How low can the lattice energy of rigid-ion Al₂Si₂O₇ be, over all crystal structures?

Ions are modelled as classical hard spheres with central point charges: Al³⁺ of radius 0.55 Å, Si⁴⁺ of radius 0.35 Å and O²⁻ of radius 1.4 Å. Two ions that don't overlap have the energy Z_i Z_j/r, with r in Å, so the unit is e²/(4πε₀ Å), about 14.4 eV. The radii only define a model, which needn't reproduce a real compound. Bound E₀, the infimum of the Ewald energy per formula unit over all periodic arrangements with the composition Al₂Si₂O₇, at any density and with any cell.

Bounds are rounded outwards (lower ones down, upper ones up), and the separate crystals' energies up. Gaps come from the printed bounds, as does the final percentage saved, which is rounded up.

Onsager spreads each charge over its ion's surface. By Newton's theorem no pair energy changes, and the total with the self-energies Z²/(2R) is a nonnegative field energy. So E₀ ≥ −(18/0.55 + 32/0.35 + 28/1.4)/2 ≈ −(32.7273 + 91.4286 + 20)/2 ≥ −72.1. Shells of like sign may overlap, since that only lowers their repulsion. So the cations' shells can grow by δ if the anions' shrink by δ. The best δ solves 18/(0.55 + δ)² + 32/(0.35 + δ)² = 28/(1.4 − δ)², and δ = 0.63 gives E₀ ≥ −(18/1.18 + 32/0.98 + 28/0.77)/2 ≈ −(15.2542 + 32.6531 + 36.3636)/2 ≥ −42.14.

The contact distances are Al–Al 1.1, Al–Si 0.9, Al–O 1.95, Si–Si 0.7, Si–O 1.75, O–O 2.8, and the radius ratios are 0.39 and 0.25. Each structure type (or its antitype) below has its free parameters tuned within a range and is shrunk until ions touch. Only the nearest shells are listed.
type | O around Al | O around Si | touching, to 0.5% | volume (Å³) | E, at most
pyrochlore | 2 at 2.29, 6 at 2.72 | 6 at 1.98, 6 at 3.80 | O–O | 148 | −29.72
The first is Fd-3m (origin choice 1) with a = 10.57, Al at (5/8, 5/8, 5/8), Si at (1/8, 1/8, 1/8), O at (0.188, 0, 0) and (1/2, 1/2, 1/2). Separate crystals, Al₂O₃ (corundum type, −12.395) + 2 SiO₂ (ideal cristobalite type, −10.179 each), give −32.75, which is lower.
The pyrochlore type lies 12.42 above the better smearing bound. No shells overlap in it, so all of that is field energy.

More generally, replace each pair energy by a smooth h_ij(r) that is no larger beyond contact. If the matrix of Fourier transforms ĥ_ij(k) is positive semidefinite, the sum of h over all pairs and self-pairs is a sum of squares over k, so E₀ ≥ −[2h_AlAl(0) + 2h_SiSi(0) + 7h_OO(0)]/2. A semidefinite program takes h_ij as a Gaussian-smoothed pair energy plus a polynomial in r² times a Gaussian, and interval arithmetic verifies it. Its dual is the relaxed optimum, a set of neighbour shells (uncertified, and counted only above 0.02 neighbours) that no crystal need have. Gaps are relative to the best lattice energy found.
method | O touching Al | O touching Si | h_AlAl(0), h_SiSi(0), h_OO(0) | lower bound | gap | seconds (per Gaussian width)
ionic radii | – | – | 16.364, 45.714, 2.857 | −72.1 | 120% | –
shifted radii | – | – | 7.627, 16.327, 5.195 | −42.14 | 29% | –
degree 3 | 4.59 | 6.39 | 5.680, 11.570, 5.162 | −35.32 | 7.8% | 1.9
degree 7 | 4.24 | 5.8 | 5.675, 11.515, 4.913 | −34.39 | 5.0% | 3.4
degree 15 | 4.23 | 5.73 | 5.676, 11.525, 4.890 | −34.32 | 4.8% | 6.7
Degree 23 gave no better verified bound. So −34.32 ≤ E₀ ≤ −32.75.

nearest shells | relaxed optimum | pyrochlore type
Al around Al | 4.82 at 3.56, 3.62 at 4.37 | 6 at 3.74, 12 at 6.47
Si around Al | 3.78 at 3.38, 11.1 at 5.56 | 6 at 3.74, 6 at 5.28
O around Al | 4.23 at 1.95, 14.7 at 3.81 | 2 at 2.29, 6 at 2.72
Si around Si | 7.36 at 3.20, 4.4 at 3.93 | 6 at 3.74, 12 at 6.47
O around Si | 5.73 at 1.75, 22.9 at 3.62 | 6 at 1.98, 6 at 3.80
O around O | 12.5 at 2.80, 12.3 at 4.27 | 6.86 at 2.80–2.81, 1.71 at 3.30
Without the hard cores between like charges, the bound falls to −37.69, and the optimum has O–O pairs at 2.05.

So forming Al₂Si₂O₇ from the separate crystals above can save at most 4.8% of their lattice energy.